Building the Kantorovich potential of three electrons on 8 sites of a triangular lattice

A finite lattice model has three electrons, at most one per site. Along two unit vectors at 60°, the sites are A (1,0), B (2,0), C (3,0), D (0,1), E (1,1), F (2,1), G (1,2), H (1,3):

   A B C
  D E F
     G
      H

The Coulomb pair energy 36/r is rounded to w = 36, 21, 18, 14, 12 at squared distances r² = 1, 3, 4, 7, 9. The mean occupations are ρ = A 0.4, B 0.3, C 0.5, D 0.3, E 0.4, F 0.4, G 0.4, H 0.3. A plan is a mixture of configurations (lists of occupied sites) with these means, and V is the least mean repulsion of any plan. No quantum state with these occupations has less.

The pair energies are
   B  C  D  E  F  G  H
A 36 18 36 36 21 18 12
B    36 21 36 36 21 14
C       14 21 36 18 14
D          36 18 21 14
E             36 36 18
F                36 21
G                   36

Given any potential u on the sites, call a configuration's repulsion minus its sum of u its net energy. If c is the lowest of the 56 net energies, averaging gives V ≥ c + Σ u_i ρ_i. Start from the Hartree potential Σ_{j≠i} w_ij ρ_j, rounded: u = A 64, B 80, C 56, D 62, E 81, F 78, G 68, H 50. The lowest is BDG, with c = 63 − 80 − 62 − 68 = −147, so V ≥ −147 + 202 = 55.

If every lowest configuration has at most k electrons in a set S, but ρ(S) > k, raising u on S by δ gains δ(ρ(S) − k), until a fuller configuration ties. Each step scans many sets for an S with a large gain. It lists the configurations that are lowest, then one that ties with them soonest and its present net energy.
1. S = ACEFG has ρ = 2.1 but gets 1 from BDG. AFG has 3 there, at 75 − 64 − 78 − 68 = −135, so δ = 12/2 = 6. Now u = (70, 80, 62, 62, 87, 84, 74, 50), c = −153, V ≥ 61.6.
2. S = CEFH has ρ = 1.6 but gets at most 1 from AFG, BDG. AFH has 2 there, at 54 − 70 − 84 − 50 = −150, so δ = 3. Now u = (70, 80, 65, 62, 90, 87, 74, 53), c = −156, V ≥ 63.4.
3. S = BCD has ρ = 1.1 but gets none from AFG, AFH. ACG has 1 there, at 54 − 70 − 65 − 74 = −155, so δ = 1. Now u = (70, 81, 66, 63, 90, 87, 74, 53), c = −156, V ≥ 64.5.
4. S = ADE has ρ = 1.1 but gets 1 from ACG, AFG, AFH, BDF, BEH, CEH. AEF has 2 there, at 93 − 70 − 90 − 87 = −154, so δ = 2. Now u = (72, 81, 66, 65, 92, 87, 74, 53), c = −158, V ≥ 64.7.
5. S = DEG has ρ = 1.1 but gets at most 1 from ACG, AEF, AFG, AFH, BDF, BEH, CEH. BDG has 2 there, at 63 − 81 − 65 − 74 = −157, so δ = 1. Now u = (72, 81, 66, 66, 93, 87, 75, 53), c = −159, V ≥ 64.8.

The lowest configurations can now be mixed into ρ, and such a plan attains the bound:
probability | configuration | repulsion | sum of u
0.3 | CEH | 21 + 14 + 18 = 53 | 212
0.2 | ACG | 18 + 18 + 18 = 54 | 213
0.2 | BDF | 21 + 36 + 18 = 75 | 234
0.1 | AEF | 36 + 21 + 36 = 93 | 252
0.1 | AFG | 21 + 18 + 36 = 75 | 234
0.1 | BDG | 21 + 21 + 21 = 63 | 222
Hence V = 0.3·53 + 0.2·54 + 0.2·75 + 0.1·93 + 0.1·75 + 0.1·63 = 64.8, which is 36.33 below the mean field, Σ_{i<j} w_ij ρ_i ρ_j = 101.13. Relative to that 36.33, the gap was 27% initially, 8.8% after step 1, 0.83% after step 3 and 0.28% after step 4.

A state with this density exceeds V by its mean net energy above c. The next configurations are AFH (1 above), EFH (1 above), ACE (3 above), BEG (3 above), DEF (3 above) and CDE (5 above), which ties with one other. So any state with this density, quantum or classical, whose repulsion is at most 64.9 has at least 90% of its probability on the eight lowest ones.